Rydberg blockade on an 8-site patch of the triangular lattice, at detuning Δ = 6

8 atoms sit on a triangular grid of spacing 1 (dots are empty):
 .   1   .
   2   3
 4   5   6
   7   8
A radius of 1.3 blockades 14 pairs: 1–2, 1–3, 2–3, 2–4, 2–5, 3–5, 3–6, 4–5, 4–7, 5–6, 5–7, 5–8, 6–8, 7–8. No such pair may be doubly excited. In units of half the Rabi frequency, H = −Σ σˣᵢ − Δk on the allowed configurations, where k counts excited atoms and Δ = 6. Bound the lowest energy E₀.

Bounds, including those on Hψ/ψ, ⟨k⟩ and the cliques' levels, are rounded outwards (lower ones down, upper ones up). Widths come from the printed bounds.

Keeping the blockade only inside the cliques {1,2,3}, {4,7}, {5,6,8} enlarges the space, which can only lower the energy. Each clique is then a superatom whose drive grows as √size, with lowest level −(6 + √(36 + 4×3))/2 > −6.465 and −(6 + √(36 + 4×2))/2 > −6.317, so E₀ ≥ −2×6.465 − 6.317 = −19.247.

Off-diagonal elements are ≤ 0, so E₀ ≥ min Hψ/ψ for any ψ > 0 (Barta). The N(k) configurations with k excitations leave at most F(k) atoms free to be excited. Take ψ = 2.4ᵏ. Then Hψ/ψ (last column) is lowest for an excited set that leaves the most free:
k | N | such a set | its free atoms | F | −k/2.4 − 6k − 2.4F ≥
0 | 1 | {} | {1…8} | 8 | −19.2
1 | 8 | {1} | {4…8} | 5 | −18.42
2 | 14 | {1,4} | {6,8} | 2 | −17.64
3 | 5 | {1,4,6} | {} | 0 | −19.25
So this ψ gives E₀ ≥ −19.25. From above, ψ = 5.5ᵏ weights the rows by N×30.25ᵏ ≈ 1, 242, 12,811, 138,403. The unrounded weights give ⟨k⟩ ≥ 2.912, so E₀ ≤ −(6 + 2/5.5)⟨k⟩ ≤ −18.53.

Now let ψ be any function of k. Barta gives E₀ ≥ −18.98 if every ratio r(k) = ψ(k+1)/ψ(k) has F(k)r(k) ≤ 18.98 − 6k − k/r(k−1). Rounding each down:
  r(0) = 18.98/8 → 2.372
  r(1) = (18.98 − 6 − 1/2.372)/5 → 2.511
  r(2) = (18.98 − 12 − 2/2.511)/2 → 3.091
and finally 18.98 − 18 − 3/3.091 ≈ 0.0094 ≥ 0. This is a tridiagonal eigenproblem with squared off-diagonals (k+1)F(k) = 8, 10, 6. Rayleigh's upper bound replaces F(k) by its mean (k+1)N(k+1)/N(k), giving 8, 2²×14/8 ≈ 7.00, 3²×5/14 ≈ 3.21.

Or each excited atom brings its own factor:
atoms | neighbours | factor | true occupation ≈
1 | 1: {2,3} | 2.4 | 0.80
4, 6 | 4: {2,5,7} | 2.94 | 0.64
7, 8 | 7: {4,5,8} | 2.94 | 0.32
2, 3 | 2: {1,3,4,5} | 2.4 | 0.08
5 | 5: {2,3,4,6,7,8} | 0.15 | <0.0001
Of the 28 configurations, none is worse than the first of these three:
  none excited, all free: −3×2.4 − 4×2.94 − 0.15 ≥ −19.110
  {2,6,7} excited, none free: −18 − 1/2.4 − 2/2.94 ≥ −19.097
  {1,6,7} excited, none free: −18 − 1/2.4 − 2/2.94 ≥ −19.097
So E₀ ≥ −19.110, against −19.25 with one factor.

Barta's and Rayleigh's bounds, each optimized separately, with parameters counted after symmetry and widths relative to the 0.759 that driving provably gains below −18:
  ψ(k), from the two tridiagonal eigenvalues (3 parameters): [−18.9717, −18.5392], 57%
  a factor per excited atom (5 parameters): [−19.0977, −18.7058], 52%
  × a function of k (7 parameters): [−18.9510, −18.7064], 32%
  × a factor per free atom (11 parameters): [−18.7628, −18.7555], 0.96%
  × pair factors at distance 2 in the blockade graph (15 parameters): [−18.7617, −18.7587], 0.40%
  eigenvector (all 28 configurations): [−18.7591, −18.7590]

Eigenvectors also give E₀ ≥ −18.0397 at Δ = 5.75 and −19.4808 at 6.25. By concavity in Δ, the ground state's ⟨k⟩ lies between 4(18.759 − 18.0397) = 2.8772 and 4(19.4808 − 18.759) = 2.8872. So a measurement finds one of the 5 maximum independent sets with probability ≥ ⟨k⟩ − 2 ≥ 0.8772 (numerically 0.89).